Local energies for Rydberg atoms with blockade on a graph of six sites and ten bonds

The bonds ⟨ij⟩ are 1–2, 1–3, 1–4, 2–3, 2–4, 3–5, 3–6, 4–5, 4–6, 5–6. Each atom is 0 or 1 (excited, at energy δ), and bonded atoms are never both excited. Each allowed flip has amplitude −g. Enclose the lowest eigenvalue E₀ for
  (a) g = 3 on sites 3, 4 and 1 elsewhere; δ = −2
  (b) g = 3; δ = 1 on sites 3, 4 and −3 elsewhere
  (c) g = 1 on sites 3, 4 and 2 elsewhere; δ = −2

Bounds are rounded outwards (lower ones down, upper ones up). Percentages come from the rounded numbers as printed.

(a) No off-diagonal element is positive, so by Perron–Frobenius some ground state is nonnegative and has every symmetry. Up to the site permutations (1 5 2 6), (1 2) and (3 4), the amplitudes (with their weights) are ψ₁ on 000000 (1), ψ₂ on 100000 (4), ψ₃ on 001000 (2), ψ₄ on 100010 (4), ψ₅ on 001100 (1). The weight w counts the configurations that share an amplitude. H is symmetric for the squared norm Σ wψ², and ⟨H⟩ = Σ wψ(Hψ)/Σ wψ². On the amplitudes, H acts as
  (Hψ)₁ = −4ψ₂ − 6ψ₃
  (Hψ)₂ = −ψ₁ − 2ψ₂ − 2ψ₄
  (Hψ)₃ = −3ψ₁ − 2ψ₃ − 3ψ₅
  (Hψ)₄ = −2ψ₂ − 4ψ₄
  (Hψ)₅ = −6ψ₃ − 4ψ₅
The row sums are −10, −5, −8, −6, −10, so E₀ ≥ −10 (Gershgorin).

For any positive ψ, the lowest level is a weighted average of the entry-by-entry ratios Hψ/ψ, as the overlap of ψ with that nonnegative ground state shows. So the least ratio is a lower bound (Barta), while ⟨H⟩ is an upper bound. ψ = (4, 1, 4, 1, 5) gives Hψ = (−28, −8, −35, −6, −44), with ratios −7, −8, −8.75, −6, −8.8. The least gives E₀ ≥ −44/5 = −8.8, and ⟨H⟩ = (−112 − 32 − 280 − 24 − 220)/(16 + 4 + 32 + 4 + 25) = −668/81 ≤ −8.2469.

ψ = (10, 2, 12, 1, 16) gives Hψ = (−80, −16, −102, −8, −136), with ratios −8, −8, −8.5, −8, −8.5. The least gives E₀ ≥ −17/2 = −8.5, and ⟨H⟩ = (−800 − 128 − 2448 − 32 − 2176)/(100 + 16 + 288 + 4 + 256) = −698/83 ≤ −8.4096.

ψ = (51, 10, 65, 5, 88) gives Hψ = (−430, −81, −547, −40, −742), with ratios of about −8.43, −8.1, −8.42, −8, −8.43. The least gives E₀ ≥ −371/44 ≥ −8.4319, and ⟨H⟩ = (−21930 − 3240 − 71110 − 800 − 65296)/(2601 + 400 + 8450 + 100 + 7744) ≤ −8.4154.

Hence −8.4319 ≤ E₀ ≤ −8.4154, a gap of 0.37% of the trial energy's depth below the best unsymmetrized configuration (at −4). Numerically (uncertified) E₀ ≈ −8.4163, so the lower bound has 95% of the slack.

(b) Now
  (Hψ)₁ = −12ψ₂ − 6ψ₃
  (Hψ)₂ = −3ψ₁ − 3ψ₂ − 6ψ₄
  (Hψ)₃ = −3ψ₁ + ψ₃ − 3ψ₅
  (Hψ)₄ = −6ψ₂ − 6ψ₄
  (Hψ)₅ = −6ψ₃ + 2ψ₅
The row sums are −18, −12, −5, −12, −4, so E₀ ≥ −18.

ψ = (6, 5, 2, 5, 1) gives Hψ = (−72, −63, −19, −60, −10), with ratios −12, −12.6, −9.5, −12, −10. The least gives E₀ ≥ −63/5 = −12.6, and ⟨H⟩ = (−432 − 1260 − 76 − 1200 − 10)/(36 + 100 + 8 + 100 + 1) = −2978/245 ≤ −12.1551.

ψ = (19, 17, 5, 17, 3) gives Hψ = (−234, −210, −61, −204, −24), with ratios of about −12.32, −12.35, −12.2, −12, −8. The least gives E₀ ≥ −210/17 ≥ −12.3530, and ⟨H⟩ = (−4446 − 14280 − 610 − 13872 − 72)/(361 + 1156 + 50 + 1156 + 9) = −8320/683 ≤ −12.1815.

ψ = (71, 63, 18, 61, 8) gives Hψ = (−864, −768, −219, −744, −92), with ratios of about −12.17, −12.19, −12.17, −12.20, −11.5. The least gives E₀ ≥ −744/61 ≥ −12.1968, and ⟨H⟩ = (−61344 − 193536 − 7884 − 181536 − 736)/(5041 + 15876 + 648 + 14884 + 64) ≤ −12.1884.

Hence −12.1968 ≤ E₀ ≤ −12.1884, a gap of 0.14% of the trial energy's depth below the best unsymmetrized configuration (at −6). Numerically E₀ ≈ −12.18851, so the lower bound has 99% of the slack.

(c) Now
  (Hψ)₁ = −8ψ₂ − 2ψ₃
  (Hψ)₂ = −2ψ₁ − 2ψ₂ − 4ψ₄
  (Hψ)₃ = −ψ₁ − 2ψ₃ − ψ₅
  (Hψ)₄ = −4ψ₂ − 4ψ₄
  (Hψ)₅ = −2ψ₃ − 4ψ₅
The row sums are −10, −8, −4, −8, −6, so E₀ ≥ −10.

ψ = (5, 5, 1, 5, 1) gives Hψ = (−42, −40, −8, −40, −6), with ratios −8.4, −8, −8, −8, −6. The least gives E₀ ≥ −42/5 = −8.4, and ⟨H⟩ = (−210 − 800 − 16 − 800 − 6)/(25 + 100 + 2 + 100 + 1) = −458/57 ≤ −8.0350.

ψ = (20, 19, 4, 19, 2) gives Hψ = (−160, −154, −30, −152, −16), with ratios of about −8, −8.11, −7.5, −8, −8. The least gives E₀ ≥ −154/19 ≥ −8.1053, and ⟨H⟩ = (−3200 − 11704 − 240 − 11552 − 32)/(400 + 1444 + 32 + 1444 + 4) = −6682/831 ≤ −8.0409.

ψ = (90, 86, 17, 85, 9) gives Hψ = (−722, −692, −133, −684, −70), with ratios of about −8.02, −8.05, −7.82, −8.05, −7.78. The least gives E₀ ≥ −684/85 ≥ −8.0471, and ⟨H⟩ = (−64980 − 238048 − 4522 − 232560 − 630)/(8100 + 29584 + 578 + 28900 + 81) ≤ −8.0415.

Hence −8.0471 ≤ E₀ ≤ −8.0415, a gap of 0.14% of the trial energy's depth below the best unsymmetrized configuration (at −4). Numerically E₀ ≈ −8.04172, so the lower bound has 96% of the slack.